6-state clock chain, with J₁ and J₂

An infinite chain has angles φ that are multiples of 60°. The energy is the sum over i of w = J₁·2cos(φᵢ − φᵢ₋₁) + J₂·2cos(φᵢ − φᵢ₋₂). Bound the least energy per site, E₀, over all sequences, for (J₁, J₂) = (−4, 1), (−6, 5) and (4, 1).

Only the turns φᵢ − φᵢ₋₁ matter. Write each as a digit, in units of 60°. A sequence is a walk v → v′ on 6 states, the last symbol, and w(x) is the cost of appending x. For any function u, u(v′) − u(v) telescopes, so E₀ ≥ min [w + u(v′) − u(v)] over all steps. Any cycle's mean cost is an upper bound, and the best u reaches the minimum mean cycle.

For (−4, 1), no step is cheaper than appending 0 to 3, so E₀ ≥ −8 − 2 = −10. Let fₖ(v) = min [w + fₖ₋₁(v′)], with f₀ = 0, be the least cost of k steps from v.

v | w(0) | w(1) | w(2) | w(3) | w(4) | w(5) | f₁ | f₂ | f₃ | f₄
0 | −6 | −3 | 3 | 6 | 3 | −3 | −6 | −12 | −18 | −24
1 | −7 | −5 | 2 | 7 | 5 | −2 | −7 | −13 | −19 | −25
2 | −9 | −6 | 3 | 9 | 6 | −3 | −9 | −15 | −21 | −27
3 | −10 | −5 | 5 | 10 | 5 | −5 | −10 | −16 | −22 | −28
4 | −9 | −3 | 6 | 9 | 3 | −6 | −9 | −15 | −21 | −27
5 | −7 | −2 | 5 | 7 | 2 | −5 | −7 | −13 | −19 | −25

Cutting the walk into free pieces of k steps gives E₀ ≥ min fₖ/k = −10, −8, −22/3, −7. Karp's algorithm finds the cycle (0), which gives E₀ ≤ −6, leaving gaps of 25%, 13%, 8.3%, 6.3%. Gaps are relative to the full range of the energy per site, from the minimum to the maximum mean cycle, 16. Take u = min [fₖ + 6k] over k = 0 to 4. Then no excess Δ = w + u(v′) − u(v) + 6 is negative:

v | u | Δ(0) | Δ(1) | Δ(2) | Δ(3) | Δ(4) | Δ(5)
0 | 0 | 0 | 2 | 6 | 8 | 6 | 2
1 | −1 | 0 | 1 | 6 | 10 | 9 | 4
2 | −3 | 0 | 2 | 9 | 14 | 12 | 5
3 | −4 | 0 | 4 | 12 | 16 | 12 | 4
4 | −3 | 0 | 5 | 12 | 14 | 9 | 2
5 | −1 | 0 | 4 | 9 | 10 | 6 | 1

Δ vanishes along 0 → 0, which repeats (0), so E₀ = 2J₁ + 2J₂ = −6. No other cycle ties. A cheapest fault, …(0) 10 (0)…, pays 2 on 0 → 1. Now vary J₁ alone. As E₀ is concave, certificates at the crossings and limits (not shown) prove the whole table.

a ground state | E₀ | range
(0) | 2 + 2J₁ | J₁ ≤ −3
(1) | J₁ − 1 | −3 ≤ J₁ ≤ −1
(03) | −2 | −1 ≤ J₁ ≤ 1
(2) | −1 − J₁ | 1 ≤ J₁ ≤ 3
(3) | 2 − 2J₁ | J₁ ≥ 3

For (−6, 5), no step is cheaper than appending 0 to 3, so E₀ ≥ −12 − 10 = −22.

v | w(0) | w(1) | w(2) | w(3) | w(4) | w(5) | f₁ | f₂ | f₃ | f₄
0 | −2 | −1 | 1 | 2 | 1 | −1 | −2 | −20 | −26 | −40
1 | −7 | −11 | −4 | 7 | 11 | 4 | −11 | −22 | −33 | −44
2 | −17 | −16 | 1 | 17 | 16 | −1 | −17 | −27 | −38 | −49
3 | −22 | −11 | 11 | 22 | 11 | −11 | −22 | −24 | −42 | −48
4 | −17 | −1 | 16 | 17 | 1 | −16 | −17 | −27 | −38 | −49
5 | −7 | 4 | 11 | 7 | −4 | −11 | −11 | −22 | −33 | −44

So E₀ ≥ min fₖ/k = −22, −27/2, −14, −49/4. Karp's algorithm finds the cycle (1), which gives E₀ ≤ −11, leaving gaps of 33%, 7.6%, 9.1%, 3.8%. Gaps are relative to the full range, 33. Take u = min [fₖ + 11k] over k = 0 to 4. Then no excess Δ = w + u(v′) − u(v) + 11 is negative:

v | u | Δ(0) | Δ(1) | Δ(2) | Δ(3) | Δ(4) | Δ(5)
0 | 0 | 9 | 10 | 6 | 2 | 6 | 10
1 | 0 | 4 | 0 | 1 | 7 | 16 | 15
2 | −6 | 0 | 1 | 12 | 23 | 27 | 16
3 | −11 | 0 | 11 | 27 | 33 | 27 | 11
4 | −6 | 0 | 16 | 27 | 23 | 12 | 1
5 | 0 | 4 | 15 | 16 | 7 | 1 | 0

Δ vanishes along 1 → 1, which repeats (1), so E₀ = J₁ − J₂ = −11. The only other such cycle, (5), shares no state with it, so there is no residual entropy. Now vary J₁ alone.

a ground state | E₀ | range
(0) | 10 + 2J₁ | J₁ ≤ −15
(1) | J₁ − 5 | −15 ≤ J₁ ≤ −5
(03) | −10 | −5 ≤ J₁ ≤ 5
(2) | −5 − J₁ | 5 ≤ J₁ ≤ 15
(3) | 10 − 2J₁ | J₁ ≥ 15

For (4, 1), no step is cheaper than appending 3 to 0, so E₀ ≥ −8 − 2 = −10.

v | w(0) | w(1) | w(2) | w(3) | w(4) | w(5) | f₁ | f₂ | f₃ | f₄
0 | 10 | 5 | −5 | −10 | −5 | 5 | −10 | −16 | −22 | −28
1 | 9 | 3 | −6 | −9 | −3 | 6 | −9 | −15 | −21 | −27
2 | 7 | 2 | −5 | −7 | −2 | 5 | −7 | −13 | −19 | −25
3 | 6 | 3 | −3 | −6 | −3 | 3 | −6 | −12 | −18 | −24
4 | 7 | 5 | −2 | −7 | −5 | 2 | −7 | −13 | −19 | −25
5 | 9 | 6 | −3 | −9 | −6 | 3 | −9 | −15 | −21 | −27

So E₀ ≥ min fₖ/k = −10, −8, −22/3, −7. Karp's algorithm finds the cycle (3), which gives E₀ ≤ −6, leaving gaps of 25%, 13%, 8.3%, 6.3%. Gaps are relative to the full range, 16. Take u = min [fₖ + 6k] over k = 0 to 4. Then no excess Δ = w + u(v′) − u(v) + 6 is negative:

v | u | Δ(0) | Δ(1) | Δ(2) | Δ(3) | Δ(4) | Δ(5)
0 | −4 | 16 | 12 | 4 | 0 | 4 | 12
1 | −3 | 14 | 9 | 2 | 0 | 5 | 12
2 | −1 | 10 | 6 | 1 | 0 | 4 | 9
3 | 0 | 8 | 6 | 2 | 0 | 2 | 6
4 | −1 | 10 | 9 | 4 | 0 | 1 | 6
5 | −3 | 14 | 12 | 5 | 0 | 2 | 9

Δ vanishes along 3 → 3, which repeats (3), so E₀ = 2J₂ − 2J₁ = −6. No other cycle ties. A cheapest fault, …(3) 23 (3)…, pays 2 on 3 → 2. Now vary J₁ alone.

a ground state | E₀ | range
(0) | 2 + 2J₁ | J₁ ≤ −3
(1) | J₁ − 1 | −3 ≤ J₁ ≤ −1
(03) | −2 | −1 ≤ J₁ ≤ 1
(2) | −1 − J₁ | 1 ≤ J₁ ≤ 3
(3) | 2 − 2J₁ | J₁ ≥ 3